Three spinless fermions on a ring with a sideways force

Three spinless fermions (ħ = m = 1) move in the continuum on a ring of circumference 16, with −8 ≤ x ≤ 8, in the potential v(x) = −0.2 cos(πx/8). They have the Rydberg-dressed repulsion w(r) = 1/[1 + (r/2)⁶] along the chord r = (16/π)|sin(πΔx/16)|. E is the lowest level without flux. What does a flux Φ of half a quantum do?

Bounds, including those on w and one-particle levels, are rounded outwards (lower ones down, upper ones up). Gaps come from the printed numbers.

The lowest one-particle levels are:
Φ | orbital | free wavenumber | energy to first order in v | certified at least
0 | 1 | 0 | 0 + 0 | −0.118
0 | 2, 3 | ±(1/8)π | 0.077 + 0 ± 0 | 0.037, 0.145
0 | 4, 5 | ±(1/4)π | 0.308 + 0 ± 0 | 0.321, 0.331
0 | 6, 7 | ±(3/8)π | 0.694 + 0 ± 0 | 0.701, 0.701
½ | 1, 2 | ±(1/16)π | 0.019 + 0 ± 0.100 | −0.118, 0.033
½ | 3, 4 | ±(3/16)π | 0.173 + 0 ± 0 | 0.177, 0.225
Dropping w gives E ≥ −0.118 + 0.037 + 0.145 = 0.064, and w ≥ w(16/π) ≥ 0.003 for each of three pairs raises that to 0.073.

A preliminary trial state gives E ≤ 0.29. Bazley's inequality w ≥ P[P(w + c)⁻¹P]⁻¹P − c holds for any projection P and shift c > 0. If P keeps the orbital products with energy under the cutoff 0.29 + 3c, all others stay at or above 0.29, and a finite matrix gives the bound. Projected singly, the pairs in the orbitals (1,2,3), even or odd under exchange, would trade means for harmonic means:
pair | number | ⟨w⟩ | 1/⟨1/(w + 0.1)⟩ − 0.1
(1,2) odd | 1 | 0.359 − 0.208 ≈ 0.151 | 0.053
(1,3) odd | 1 | 0.177 − 0.082 ≈ 0.095 | 0.032
(2,3) odd | 1 | 0.240 − 0.127 ≈ 0.113 | 0.032
First order is about 0.064 + 0.151 + 0.095 + 0.113 ≈ 0.423. The cutoff 0.59 keeps eight states and gives 0.223. The best trial state's main configurations in the first eight orbitals have these uncertified weights.
orbitals | energy | in that matrix's lowest state | in the best trial state
(1,2,3) | −0.118 + 0.037 + 0.145 = 0.064 | 0.9039 | 0.7819
(1,2,5) | −0.118 + 0.037 + 0.331 = 0.250 | 0.0507 | 0.1002
(1,3,4) | −0.118 + 0.145 + 0.321 = 0.348 | 0.0357 | 0.0696
(3,4,5) | 0.145 + 0.321 + 0.331 = 0.797 | left out | 0.0121
(1,4,5) | −0.118 + 0.321 + 0.331 = 0.534 | 0.0078 | 0.0094
(2,3,5) | 0.037 + 0.145 + 0.331 = 0.513 | 0.0018 | 0.0085
(2,4,6) | 0.037 + 0.321 + 0.701 = 1.059 | left out | 0.0040
all others | – | 0.0001 | 0.0143

Rayleigh–Ritz gives upper bounds, and gaps are relative to w's effect, 0.219.
c | cutoff | states | lower | upper | gap | time
0.1 | 0.59 | 8 | 0.223 | 0.323 | 46% | 50 ms
0.3 | 1.19 | 30 | 0.270 | 0.290 | 9.1% | 60 ms
0.7 | 2.39 | 90 | 0.2816 | 0.2829 | 0.59% | 70 ms
1.5 | 4.79 | 273 | 0.28222 | 0.28271 | 0.22% | 0.14 s
3 | 9.29 | 791 | 0.282540 | 0.282565 | 0.011% | 0.73 s
So 0.282540 ≤ E ≤ 0.282565. The trial state has ⟨Σw⟩ ≈ 0.141 and largest natural occupations 0.985, 0.943, 0.941, 0.055.

The same method encloses the other state.
state | bound without w | main orbitals and weight | lower | upper | minus E
lowest level at Φ = ½ | 0.092 | (1,2,3), 71% | 0.334005 | 0.334033 | [0.051440, 0.051493]
The flux raises the ground state by between 0.051440 and 0.051493.

Other repulsions give:
w | ground state at Φ = 0 | at Φ = ½ | shift
0.1/[1 + (r/2)⁶] | [0.09940, 0.09942] | [0.13246, 0.13248] | [0.03304, 0.03308]
0.25/[1 + (r/2)⁶] | [0.14205, 0.14210] | [0.18089, 0.18094] | [0.03879, 0.03889]
0.5/[1 + (r/2)⁶] | [0.19896, 0.19908] | [0.24431, 0.24443] | [0.04523, 0.04547]
1.5/[1 + (r/2)⁶] | [0.34483, 0.34518] | [0.39872, 0.39908] | [0.05354, 0.05425]